A donor and its image at an impenetrable interface

Let r₁ and r₂ be the distances from z = −0.5 and z = 0.5 on the axis. An electron is kept to z > 0, with ψ = 0 on the boundary and H = −½∇² − 0.5/r₁ − 1/r₂ (its own image is neglected), in effective atomic units. Enclose E, the lowest level that is even in y, in the continuum (y, z) plane.

Bounds are rounded outwards (lower ones down, upper ones up), as are the least and greatest ratios before they are added. Gaps come from the printed numbers.

Removing the wall and merging the charges gives E ≥ −9/2. Dropping the image and moving the wall up to the nucleus instead gives E ≤ −2/9.

With ξ, η = (r₁ ± r₂) and ψ = f(ξ)g(η), 2r₁r₂(H − ε)ψ/ψ = α(ξ) + β(η), where
  αf = (1 − ξ²)f″ − ξf′ − (½εξ² + 1.5ξ)f,
  βg = (η² − 1)g″ + ηg′ + (½εη² − ½η)g.
For positive f and g that vanish at the wall, min α + min β ≥ 0 proves E ≥ ε, and max α + max β ≤ 0 proves E ≤ ε, since (H − ε)ψ/ψ then has one sign (Barta). Write ε = −p²/0.5. Put t = (ξ − 1)/(ξ + 1) in f and η = 1 − t in g, with derivatives in t from now on. The form f = e^(−pξ)(ξ + 1)^σ u(t), with σ = 0.75/p − 0.5, keeps α bounded. When a quotient's numerator and denominator are expanded in t^j(1 − t)^(n − j), it is a weighted mean of the ratios of their coefficients.

At p = 0.901:
  811801αu = −(811801t − 1623602t² + 811801t³)u″ − (405900.5 − 4009633.804t + 678002.5t²)u′ + (37827.314601 + 45224.5t)u,
  u = 73 − t,
  α = (3167294.465873 − 746072.618601t + 632778t²)/[811801(73 − t)],
  with ratios 3167294.465873/59261473 ≈ 0.05345, 5588516.313145/117711145 ≈ 0.04748, 3053999.847272/58449672 ≈ 0.05225.
  βg = −(2t − t²)g″ − (1 − t)g′ − (1.311801 − 2.123602t + 0.811801t²)g, and a finite β needs g″(1) = 0,
  g = (1 − t)(319 − 85t + 43t² − t³ − 2t⁴ + 2t⁵) = 319 − 404t + 128t² − 44t³ − t⁴ + 4t⁵ − 2t⁶,
  β = (−14.464519 + 20.932123t − 91.878132t² + 197.629772t³ − 194.407443t⁴ + 65.940995t⁵ + 5.870806t⁶ − 1.623602t⁷)/(319 − 85t + 43t² − t³ − 2t⁴ + 2t⁵),
  with ratios −14.464519/319 ≈ −0.04534, −80.31951/2148 ≈ −0.03739, −270.040293/6232 ≈ −0.04333, −454.037208/10104 ≈ −0.04494, −410.28538/9889 ≈ −0.04149, −240.057076/5844 ≈ −0.04108, −90/1932 ≈ −0.04658, −12/276 ≈ −0.04348.
Since 0.0474 − 0.0466 > 0, E ≥ −1.6237.

At p = 0.891:
  176418αu = −(176418t − 352836t² + 176418t³)u″ − (88209 − 861007.752t + 144045t²)u′ + (2470.836258 + 9541t)u,
  u = 53 − t,
  α = (219163.321674 − 357805.588258t + 134504t²)/[176418(53 − t)],
  with ratios 219163.321674/9350154 ≈ 0.0234, 80521.05509/18523890 ≈ 0.0043, −4138.266584/9173736 ≈ −0.0005.
  βg = −(2t − t²)g″ − (1 − t)g′ − (1.293881 − 2.087762t + 0.793881t²)g,
  g = (1 − t)(67 − 18t + 10t² − 2t³ + t⁴) = 67 − 85t + 28t² − 12t³ + 3t⁴ − t⁵,
  β = (−1.690027 − 4.830088t + 20.291447t² − 30.24476t³ + 11.591785t⁴ + 3.675524t⁵ − 0.793881t⁶)/(67 − 18t + 10t² − 2t³ + t⁴),
  with ratios −1.690027/67 ≈ −0.0252, −14.97025/384 ≈ −0.0390, −29.209398/925 ≈ −0.0316, −31.180392/1198 ≈ −0.0260, −31.045098/880 ≈ −0.0353, −17/348 ≈ −0.0489, −2/58 ≈ −0.0345.
Since 0.024 − 0.025 < 0, E ≤ −1.5877.

Polynomials fitted to flatten α and β do better, and are checked exactly. Numerical solutions guide the fits and each ε. The ranges are taken at ε ≈ E, and gaps are relative to the free level's binding 2 for charge 1.
degree | range of α | range of β | lower | upper | relative gap | seconds
2 | 2.5e-4 | 1.3 | −2.6 | −0.2 | 1.2 | 0.2
3 | 3.2e-5 | 0.10 | −1.70 | −1.49 | 0.11 | 0.1
4 | 4.8e-6 | 0.037 | −1.640 | −1.568 | 0.036 | 0.1
6 | 1.6e-7 | 0.0011 | −1.6071 | −1.6050 | 0.0011 | 0.1
8 | 7.3e-9 | 3.4e-5 | −1.606115 | −1.606048 | 3.4e-5 | 0.1
11 | 1.1e-10 | 2.0e-7 | −1.60608199 | −1.60608160 | 2.0e-7 | 0.1
α and β approach the separation constants 0.03652 and −0.03652 (uncertified).

Varying the nucleus's z:
nucleus's z | lower | upper
0.35 | −1.1345 | −1.1344
0.45 | −1.4690 | −1.4689
0.5 | −1.6061 | −1.6060
0.7 | −1.9507 | −1.9506